The order of the low levels of LiHeH⁴⁺ (line with spacings R and 5R/4, R = 1.25 bohr)

Two electrons move in the continuum around fixed nuclei: H, Li and He lie on a line in that order, with spacings R and 5R/4, where R = 1.25. In atomic units Ĥ = h₁ + h₂ + 1/r₁₂, with h = −∇²/2 − 1/r_H − 3/r_Li − 2/r_He. Energies omit the nuclear repulsion, 3/1.25 + 6/1.5625 + 2/2.8125 ≈ 6.951. The point group is C∞v, of whose rotations about the z axis only multiples of 45° are used to sort the states. Levels are numbered 1¹Σ⁺, 2¹Σ⁺, … in each sector. How much of their order can be proved?

Bounds are rounded outwards (lower ones down, upper ones up). Gaps come from the printed numbers.

The states of h below −0.81 are counted by the eigenvalues above 1 of its Birman–Schwinger kernel. Expanding that in 1950 Sturmians, with a bound on the rest, shows that eigenvalue number 32 is at most 0.97, so there are only 31: 11×σ + 6×π + 3×δ + φ. Gaussian orbitals |i⟩ approximate those, and 3×σ + 2×π more allow for correlation. Bounds on their residuals prove h ≥ Σ eᵢ|i⟩⟨i| − 0.81(1 − P), where P projects on all 38. These are the main ones used below, with their radius about the centre of charge, their mean inverse distance from each kind of centre (which shows where they sit) and their e:

orbital | √⟨r²⟩ | ⟨1/r_H⟩ | ⟨1/r_Li⟩ | ⟨1/r_He⟩ | e
1σ | 0.654 | 0.80 | 2.98 | 0.66 | −6.598
2σ | 1.35 | 0.43 | 0.79 | 2.00 | −4.242
3σ | 1.69 | 1.39 | 0.97 | 0.49 | −3.020
1π | 1.45 | 0.58 | 0.90 | 0.61 | −2.799
4σ | 1.8 | 0.50 | 0.82 | 0.77 | −2.271
2π | 2.1 | 0.51 | 0.57 | 0.62 | −1.911
5σ | 2.5 | 0.40 | 0.52 | 0.67 | −1.844
1δ | 2.4 | 0.41 | 0.51 | 0.44 | −1.617

Without repulsion a configuration has its bare energy, the sum of its e. A state with an electron outside P is only known to lie above −6.598 − 0.81 = −7.408, a ceiling on every bound from these orbitals. Bazley's projection restores part of the repulsion: by Cauchy–Schwarz, 1/r₁₂ is at least the operator that is (Q r₁₂ Q)⁻¹ on a set Q of configurations and 0 elsewhere, so that replacement lowers every level. Here Q holds all 1444 products, and the true Ĥ in the same space gives upper bounds (49 s). Each gap is relative to the level's distance below the one-electron ion at −6.592.

level | leading configuration (uncertified) | its bare energy | lower | upper | gap
1¹Σ⁺ | (1σ)² 95% | −6.598 − 6.598 = −13.196 | −11.639 | −11.482 | 3.2%
1³Σ⁺ | 1σ 2σ 99% | −6.598 − 4.242 = −10.840 | −10.186 | −10.164 | 0.62%
2¹Σ⁺ | 1σ 2σ 95% | −6.598 − 4.242 = −10.840 | −10.092 | −10.037 | 1.6%
2³Σ⁺ | 1σ 3σ 98% | −6.598 − 3.020 = −9.618 | −8.909 | −8.881 | 1.2%
3¹Σ⁺ | 1σ 3σ 94% | −6.598 − 3.020 = −9.618 | −8.794 | −8.727 | 3.1%
1³Π | 1σ 1π 96% | −6.598 − 2.799 = −9.397 | −8.673 | −8.649 | 1.2%
1¹Π | 1σ 1π 92% | −6.598 − 2.799 = −9.397 | −8.603 | −8.559 | 2.2%
3³Σ⁺ | 1σ 4σ 94% | −6.598 − 2.271 = −8.869 | −8.268 | −8.237 | 1.9%
4¹Σ⁺ | 1σ 4σ 81% | −6.598 − 2.271 = −8.869 | −8.224 | −8.173 | 3.2%
4³Σ⁺ | 1σ 5σ 91% | −6.598 − 1.844 = −8.442 | −8.016 | −7.991 | 1.8%
2³Π | 1σ 2π 95% | −6.598 − 1.911 = −8.509 | −7.993 | −7.968 | 1.8%
5¹Σ⁺ | 1σ 5σ 76% | −6.598 − 1.844 = −8.442 | −7.991 | −7.942 | 3.6%
2¹Π | 1σ 2π 93% | −6.598 − 1.911 = −8.509 | −7.983 | −7.953 | 2.2%
1³Δ | 1σ 1δ 94% | −6.598 − 1.617 = −8.215 | −7.766 | −7.735 | 2.7%
1¹Δ | 1σ 1δ 93% | −6.598 − 1.617 = −8.215 | −7.765 | −7.731 | 3.0%

The same calculation puts every other level at −7.672 or above, so exactly 5·1 + 3·2 + 4·3 + 3·6 = 41 states lie lower, counting each level's spin and spatial degeneracy. The proved order is 1¹Σ⁺ < 1³Σ⁺ < 2¹Σ⁺ < 2³Σ⁺ < 3¹Σ⁺ < 1³Π < 1¹Π < 3³Σ⁺ < 4¹Σ⁺ < {4³Σ⁺, 2³Π, 5¹Σ⁺, 2¹Π} < {1³Δ, 1¹Δ}, with chains of overlapping enclosures in braces. Within braces, 4³Σ⁺ lies below 2¹Π. Repulsion puts 4³Σ⁺ below 2¹Π, although 1σ 5σ starts 0.067 above 1σ 2π.

Separate Temple–Lehmann bounds with correlated Gaussians narrow 1¹Σ⁺ to [−11.4944911, −11.4944588], 1³Σ⁺ to [−10.1664191, −10.1663631], 2¹Σ⁺ to [−10.04427, −10.04403] and 1³Π to [−8.653008, −8.652469].

Where one configuration makes up at least half of both a triplet and a singlet of the same symmetry, the best of these enclosures test Hund's rule. The means are those of the pure configuration in each spin:

configuration | levels | ⟨r₁₂⟩ | ⟨1/r₁₂⟩ | singlet − triplet | lower level
1σ 2σ | 1³Σ⁺, 2¹Σ⁺ | 1.64, 1.54 | 0.684, 0.815 | [0.1220931, 0.1223891] | triplet
1σ 3σ | 2³Σ⁺, 3¹Σ⁺ | 1.54, 1.45 | 0.757, 0.948 | [0.087, 0.182] | triplet
1σ 1π | 1³Π, 1¹Π | 1.51, 1.39 | 0.786, 0.936 | [0.049469, 0.094008] | triplet
1σ 4σ | 3³Σ⁺, 4¹Σ⁺ | 1.79, 1.76 | 0.656, 0.777 | [0.013, 0.095] | triplet
1σ 5σ | 4³Σ⁺, 5¹Σ⁺ | 2.59, 2.58 | 0.475, 0.526 | [0.000, 0.074] | undecided
1σ 2π | 2³Π, 2¹Π | 2.09, 2.08 | 0.559, 0.581 | [−0.015, 0.040] | undecided
1σ 1δ | 1³Δ, 1¹Δ | 2.30, 2.30 | 0.503, 0.510 | [−0.030, 0.035] | undecided